Masses 1, 2 and 5 with charges 1, 3 and 1 in a 2D trap, at coupling 0.2

In the 2D continuum (ħ = 1), with no exchange symmetry imposed,
H = p₁²/2 + p₂²/4 + p₃²/10 + r₁²/2 + 3r₂²/2 + r₃²/2 + 0.6/r₁₂ + 0.2/r₁₃ + 0.6/r₂₃.
Bound the lowest energy E.

Final and intermediate bounds are rounded outwards (lower ones down, upper ones up), with their coefficients rounded in the safe direction. Gaps come from the printed bounds.

1. No repulsion. Dropping the positive repulsion leaves independent oscillators, so E ≥ (1 + √6/2 + √5/5) ≥ 2.671.

2. Tangents. By convexity in r², g/r ≥ 3g/(2d) − gr²/(2d³):
d = 1.4: 0.6/r₁₂ ≥ 0.6428 − 0.219r₁₂²/2
d = 1.4: 0.2/r₁₃ ≥ 0.2142 − 0.073r₁₃²/2
d = 1.1: 0.6/r₂₃ ≥ 0.8181 − 0.451r₂₃²/2
The potential is then at least 1.6751 + Σ Kᵢⱼrᵢ·rⱼ/2, with K = [0.708, 0.219, 0.073; 0.219, 2.33, 0.451; 0.073, 0.451, 0.476].

3. A sum of squares. For symmetric B and the mass matrix M, Σ ‖(∇ⱼ + (Br)ⱼ)ψ‖²/(2mⱼ) ≥ 0 says that the kinetic energy plus r·BM⁻¹Br/2 is at least Σ Bᵢᵢ/mᵢ. B = [0.83, 0.11, 0.05; 0.11, 2.13, 0.33; 0.05, 0.33, 1.42] leaves
K − BM⁻¹B = [0.01255, 0.00725, −0.00085; 0.00725, 0.02767, 0.00033; −0.00085, 0.00033, 0.01577],
which is diagonally dominant, hence nonnegative. Dropping it, E ≥ 1.6751 + (0.83 + 2.13/2 + 1.42/5) ≥ 3.854.

4. A Gaussian trial state. In exp(−r·Cr/20), ⟨pᵢ²⟩ = Cᵢᵢ/10, and each Cartesian component has the covariance 5C⁻¹. A component of rᵢⱼ has the variance σ² = 5(C⁻¹ᵢᵢ + C⁻¹ⱼⱼ − 2C⁻¹ᵢⱼ), and ⟨1/rᵢⱼ⟩ = √(π/2)/σ. Take C = [7, 2, 1; 2, 21, 4; 1, 4, 13], whose leading minors are 7, 143, 1742, with C⁻¹ = [257, −22, −13; −22, 90, −26; −13, −26, 143]/1742.
Kinetic energy: 0.05(7 + 21/2 + 13/5) = 1.005
Trap: 5(257 + 3·90 + 143)/1742 ≤ 1.9231
Repulsion: √(174.2π)·(0.6/√391 + 0.2/√426 + 0.6/√285) ≤ 1.7680
So E ≤ 1.005 + 1.9231 + 1.7680 ≤ 4.697.

Result: 3.854 ≤ E ≤ 4.697. The gap is 41.6% of the trial energy's rise above step 1, 2.026.

Second case. With no exchange symmetry imposed,
H = p₁²/2 + p₂²/4 + p₃²/10 + r₁²/2 + 3r₂²/2 + r₃²/2 + 1.5/r₁₂ + 0.5/r₁₃ + 1.5/r₂₃.

1. No repulsion. As in the last case.

2. Tangents. By convexity in r², g/r ≥ 3g/(2d) − gr²/(2d³):
d = 1.6: 1.5/r₁₂ ≥ 1.4062 − 0.367r₁₂²/2
d = 1.6: 0.5/r₁₃ ≥ 0.4687 − 0.123r₁₃²/2
d = 1.4: 1.5/r₂₃ ≥ 1.6071 − 0.547r₂₃²/2
The potential is then at least 3.482 + Σ Kᵢⱼrᵢ·rⱼ/2, with K = [0.51, 0.367, 0.123; 0.367, 2.086, 0.547; 0.123, 0.547, 0.33].

3. A sum of squares. B = [0.69, 0.21, 0.09; 0.21, 1.99, 0.44; 0.09, 0.44, 1.03] leaves
K − BM⁻¹B = [0.01023, 0.00523, −0.00384; 0.00523, 0.02313, −0.00034; −0.00384, −0.00034, 0.01292],
which is diagonally dominant, hence nonnegative. Dropping it, E ≥ 3.482 + (0.69 + 1.99/2 + 1.03/5) = 5.373.

4. A Gaussian trial state. Take C = [6, 3, 1; 3, 19, 5; 1, 5, 9], whose leading minors are 6, 105, 806, with C⁻¹ = [146, −22, −4; −22, 53, −27; −4, −27, 105]/806.
Kinetic energy: 0.05(6 + 19/2 + 9/5) = 0.865
Trap: 5(146 + 3·53 + 105)/806 ≤ 2.5435
Repulsion: √(80.6π)·(1.5/√243 + 0.5/√259 + 1.5/√212) ≤ 3.6650
So E ≤ 0.865 + 2.5435 + 3.6650 ≤ 7.074.

Result: 5.373 ≤ E ≤ 7.074. The gap is 38.6% of the trial energy's rise above step 1, 4.403.